Weighted Anderson clusters for the spin-(½, ½, 1, ½, ½) Heisenberg chain of bow ties

Each cell n ∈ ℤ has spins aₙ, bₙ, cₙ, dₙ and fₙ of lengths ½, ½, 1, ½ and ½ (ħ = 1), and

H = Σₙ [aₙ·cₙ + bₙ·cₙ + cₙ·dₙ + cₙ·fₙ + aₙ·bₙ + dₙ·fₙ + 0.5 (dₙ·aₙ₊₁ + fₙ·bₙ₊₁)].

Bound the ground-state energy per cell, e, by sharing each coupling among its copies in a finite cluster, equally and then optimally.

Gaps come from the printed, rounded bounds.

If the translates of K add up to H, then e is at least K's lowest level. All bounds are verified and rounded outwards. On the consecutive sites c₁, d₁, f₁, a₂, b₂, c₂ (written c₁…c₂), equal shares give

K = a₂·c₂ + b₂·c₂ + c₁·d₁ + c₁·f₁ + a₂·b₂ + d₁·f₁ + (1/2) (d₁·a₂ + f₁·b₂).

The sectors of K begin at −3.560 for total spin 0 (6 multiplets), −2.758 for 1 (13), −1.743 for 2 (11), 0.25 for 3 (5) and 2.75 for 4 (1). So e ≥ −3.560.

On a₁…b₂, equal shares give

K = a₁·c₁ + b₁·c₁ + c₁·d₁ + c₁·f₁ + (1/2) (a₁·b₁ + a₂·b₂ + d₁·a₂ + f₁·b₂) + d₁·f₁.

The sectors of K begin at −3.3044 for total spin 0 (9 multiplets), −3.078 for 1 (19), −2.331 for 2 (15), −0.300 for 3 (6) and 2.75 for 4 (1). The lowest is a root of 256λ⁴ + 1536λ³ + 2240λ² − 384λ − 829. So e ≥ −3.305.

The lowest multiplet has ⟨a₁·b₁⟩ = 0.25 and ⟨a₂·b₂⟩ = −0.35. To first order, moving part of a positive coupling to a copy with a higher mean raises the level. Optimizing and rounding gives

K = a₁·c₁ + b₁·c₁ + c₁·d₁ + c₁·f₁ + 1.4 a₁·b₁ − 0.4 a₂·b₂ + d₁·f₁ + 0.5 d₁·a₂ + 0.5 f₁·b₂.

The sectors of K begin at −3.017 for total spin 0, −3.020 for 1, −2.331 for 2, −0.300 for 3 and 2.75 for 4. So e ≥ −3.020. This cluster's −3.018 in the table below uses the shares before rounding.

Matrix-product states of bond dimension χ give e ≤ −2.571 (χ = 2), −2.761 (χ = 4), −2.803 (χ = 8), −2.810 (χ = 16) and −2.812 (χ = 32 to 48). For 13 of the 27 clusters tried, picked by their results, the table has the lower bound with equal shares, that level's total spin, and the bound with optimized shares. A gap is the distance to −2.812 as a fraction of |e| ≈ 2.812.

cluster | spins | states | equal shares | total spin | gap | optimized | gap | time
c₁…c₂ | 6 | 144 | −3.560 | 0 | 27% | −3.560 | 27% | 0.02 s
a₁…b₂ | 7 | 192 | −3.305 | 0 | 18% | −3.018 | 7.3% | 0.03 s
d₁…a₃ | 8 | 384 | −3.199 | ½ | 14% | −2.964 | 5.4% | 0.04 s
f₁…b₃ | 8 | 384 | −3.199 | ½ | 14% | −2.964 | 5.4% | 0.04 s
a₁…c₂ | 8 | 576 | −3.083 | 0 | 9.6% | −2.898 | 3.1% | 0.04 s
b₁…d₂ | 8 | 576 | −3.238 | 0 | 15% | −3.185 | 13% | 0.04 s
c₁…f₂ | 8 | 576 | −3.083 | 0 | 9.6% | −2.898 | 3.1% | 0.05 s
a₁…d₂ | 9 | 1152 | −3.103 | ½ | 10% | −2.898 | 3.1% | 0.09 s
a₁…f₂ | 10 | 2304 | −3.007 | 0 | 6.9% | −2.897 | 3.0% | 0.1 s
c₁…c₃ | 11 | 6912 | −3.094 | 1 | 10% | −2.869 | 2.0% | 0.3 s
a₁…a₃ | 11 | 4608 | −2.940 | ½ | 4.6% | −2.871 | 2.1% | 0.1 s
a₁…b₃ | 12 | 9216 | −3.062 | 0 | 8.9% | −2.854 | 1.5% | 0.4 s
d₁…a₄ | 13 | 18432 | −3.063 | ½ | 8.9% | −2.854 | 1.5% | 2 s

So −2.854 ≤ e ≤ −2.812. The lower bound comes from the row a₁…b₃, by a separate certificate that is not printed. Optimized, a₁…c₂ already beats the −2.940 of eleven spins with equal shares. The cluster b₁…d₂, which cuts a₁·c₁, a₁·b₁, f₀·b₁ on the left and c₂·f₂, d₂·f₂, d₂·a₃ on the right, leaves an optimized gap of 0.373, which is 4.3 times the 0.086 of a₁…c₂, which cuts d₀·a₁, f₀·b₁ on the left and c₂·d₂, c₂·f₂ on the right.

On d₁…a₄, the rounded shares below, listed from left to right, prove e ≥ −2.857. This cluster's −2.854 in the table above uses the shares before rounding. At the optimum, some state of the lowest level gives all copies of a term one mean. The means are uncertified.

term | copies' means at equal shares | new shares | common mean at the optimum | trial state
aₙ·cₙ | −0.80, −0.73 | 0.56, 0.44 | −0.680 | −0.692
bₙ·cₙ | −0.71, −0.64 | 0.56, 0.44 | −0.679 | −0.692
cₙ·dₙ | −0.71, −0.68 | 0.69, 0.31 | −0.691 | −0.692
cₙ·fₙ | −0.65, −0.83 | 0.7, 0.3 | −0.693 | −0.692
aₙ·bₙ | 0.20, 0.18 | 0.52, 0.48 | 0.147 | 0.168
dₙ·fₙ | −0.70, 0.19, 0.22 | 0.04, 0.63, 0.33 | 0.147 | 0.168
dₙ·aₙ₊₁ | −0.02, −0.33, −0.48 | 0.12, 0.37, 0.01 | −0.404 | −0.378
fₙ·bₙ₊₁ | −0.17, −0.44 | 0.12, 0.38 | −0.405 | −0.378

With coupling J on dₙ·aₙ₊₁ and fₙ·bₙ₊₁, the cluster a₁…b₂ has these rounded best shares. The upper bounds use χ ≤ 16.

J | equal-share bound | shares of aₙ·bₙ | e ≥ | e ≤
0.25 | −3.079 | 1.25, −0.25 | −2.779 | −2.637
0.75 | −3.593 | 1.5, −0.5 | −3.307 | −3.012
1 | −3.906 | 1.6, −0.6 | −3.606 | −3.237
1.5 | −4.566 | 1.75, −0.75 | −4.235 | −3.737